Three charges in a plane, odd under reflection: finding a lower bound with a short, complete proof

Particles 1 and 2 move in the xy plane with masses 1 and 4 and charges −1 and −1, around a fixed particle 3 of charge 4. The distances of 1 and 2 from 3 are a and b, and from each other u. Throughout, ∇² stands for Σ∇ᵢ²/mᵢ and ∇f·∇g for Σ∇ᵢf·∇ᵢg/mᵢ, summed over the moving particles. E is the lowest level with orbital angular momentum 0 whose spatial wave function is odd under y → −y. In units with ħ = 1, in which the Coulomb energy of unit charges at unit distance is 1,
  H = −∇²/2 + V, with V = −4/a − 4/b + 1/u.
A large variational calculation gives E ≈ −16.2787 (computed), and the continuum for this symmetry starts at −128/9 (the symmetry rules out s orbitals). The task is to prove a lower bound without a basis set.

The configurations are |a − b| ≤ u ≤ a + b. The cosines of the triangle's angles at 1, 2 and 3 are c₁ = (a² + u² − b²)/(2au), c₂ = (b² + u² − a²)/(2bu) and c = (a² + b² − u²)/(2ab). The Cartesian coordinates x₁, y₁, x₂, y₂ are measured from 3. The lowest state is unique and has no nodes beyond those that its symmetry forces, so it is χ times a function of a, b and u, where χ = x₁y₂ − y₁x₂. As ∇²χ = 0, ∇²(χf) = χΔf, where Δf = ∇²f + 2∇χ·∇f/χ. Then
  |∇a|² = 1, |∇b|² = 1/4, |∇u|² = 5/4, ∇a·∇b = 0, ∇a·∇u = c₁, ∇b·∇u = c₂/4, Δa = 3/a, Δb = 3/(4b), Δu = 15/(4u).

The local energy of φ = χ exp(−S) is
  W = Hφ/φ = V + ΔS/2 − |∇S|²/2.
For any state ψ of this form, integration by parts gives ⟨ψ|H − W|ψ⟩ = ∫|∇ψ − ψ∇φ/φ|²/2 ≥ 0, so E ≥ inf W (Barta's inequality). Here S must be finite inside the region. It may have cusps, but no kink across a surface, which would add a delta function to W. To be checked by hand, the proof must be short, so allow at most 30 terms in the numerator of W minus a constant, as one fraction in a, b and u. Limits are for ε → 0⁺. Proved bounds are rounded outwards.

A beam search adds simple terms to S one at a time, within that limit, with constants sized from the variational calculation. At each step it keeps up to three forms of S, judged by their gap to the computed E and the length of the numerator, and in all it tries about 35. The steps below retrace the winning form, and show in hindsight that all but the last fall short of the final bound. Each new term is compared with others that are picked afterwards, from those that do clearly worse, or from the best few of those that are too long for the search.

Start with S = αa + βb, for which
  W = (3α − 8)/(2a) + (3β − 32)/(8b) + 1/u − α²/2 − β²/8.
A search over simple configurations finds a few that bound inf W from above.
  At a = ε, b = 0.2 + ε, u = 0.2 (particle 1 at 3, in line on the same side of 3), εW tends to C₁ = 3α/2 − 4, which must not be negative.
  At a = 1/ε, b = ε, u = 1/ε + ε (particle 2 at 3, particle 1 far away, in line on opposite sides of 3), εW tends to C₂ = 3β/8 − 4, which must not be negative.
  At a = 1/ε, b = 1/ε, u = 2/ε (both far away, in line on opposite sides of 3), W tends to W₁ = −α²/2 − β²/8.
So inf W ≤ W₁ + 2C₁ + 6C₂ = −α²/2 − β²/8 + 3α + 9β/4 − 32 = −139/8 − (α − 3)²/2 − (β − 9)²/8. Whatever the coefficients, that is at most −17.3.

Some candidates for a term γf, with all the coefficients optimized (computed):
  f | terms in the numerator | best γ | inf W
  (a − b)²/(0.5 + a + b)² | 70 | no gain (meaning under about 1% of what is left to gain)
  ab/(a + b) | 16 | 0.44 | −16.99
  ln(3 + u²) | 20 | no gain
  ln(0.5 + a² + b²) | 24 | no gain
The winning form has f = ab/(a + b), for which Δf = (3a⁴ + a³b + 4ab³ + 12b⁴)/(4ab(a + b)³), so that S = αa + βb + γab/(a + b).
The optimum has α ≈ 2.35, β ≈ 10.2 and γ ≈ 0.439. To leave room to round the coefficients, aim for E ≥ −17.1.

Round the coefficients to fractions one at a time, optimizing the rest again. Repeat with larger denominators, and keep the shortest proof found. With S = 71a/30 + 51b/5 + 7ab/(15(a + b)),
  ∂S/∂a = 71/30 + 7b/(15(a + b)) − 7ab/(15(a + b)²) = (71a² + 142ab + 85b²)/(30(a + b)²)
  ∂S/∂b = 51/5 + 7a/(15(a + b)) − 7ab/(15(a + b)²) = (160a² + 306ab + 153b²)/(15(a + b)²)
  ∂S/∂u = 0
  ΔS = 71/(10a) + 153/(20b) + 7a/(20b(a + b)) + 7b/(5a(a + b)) − 7a/(12(a + b)²) − 7b/(3(a + b)²) + 7ab/(6(a + b)³)
Multiply W + 17.1 by D = 1800abu(a + b)⁴, which is positive, one part at a time:
  D(V + 17.1) = 1800a⁵b − 7200a⁵u + 7200a⁴b² − 36000a⁴bu + 10800a³b³ − 72000a³b²u + 7200a²b⁴ − 72000a²b³u + 1800ab⁵ − 36000ab⁴u − 7200b⁵u + 30780a⁵bu + 123120a⁴b²u + 184680a³b³u + 123120a²b⁴u + 30780ab⁵u
  DΔS/2 = 7200a⁵u + 34350a⁴bu + 66975a³b²u + 66300a²b³u + 34125ab⁴u + 7650b⁵u
  D|∇S|²/2 = abu(71a² + 142ab + 85b²)² + abu(160a² + 306ab + 153b²)²
    = 30641a⁵bu + 118084a⁴b²u + 174830a³b³u + 117776a²b⁴u + 30634ab⁵u
  N = D(W + 17.1) = 1800a⁵b + 7200a⁴b² − 1650a⁴bu + 10800a³b³ − 5025a³b²u + 7200a²b⁴ − 5700a²b³u + 1800ab⁵ − 1875ab⁴u + 450b⁵u + 139a⁵bu + 5036a⁴b²u + 9850a³b³u + 5344a²b⁴u + 146ab⁵u
Take out squares, and factors that can't be negative in any configuration:
  N = 50b³(a + 2u)(a − 2b)² + 100a²b²(b − 2a)² + 25ab(66a³ + 201a²b + 232ab² + 59b³)(a + b − u) + 150a⁵b + 125a⁴b² + 325a³b³ + 25a²b⁴ + 125ab⁵ + 50b⁵u + 139a⁵bu + 5036a⁴b²u + 9850a³b³u + 5344a²b⁴u + 146ab⁵u
In the final forms, every term is a product of squares and of factors that are nonnegative in the allowed ranges, so W ≥ −17.1 everywhere, and E ≥ −17.1.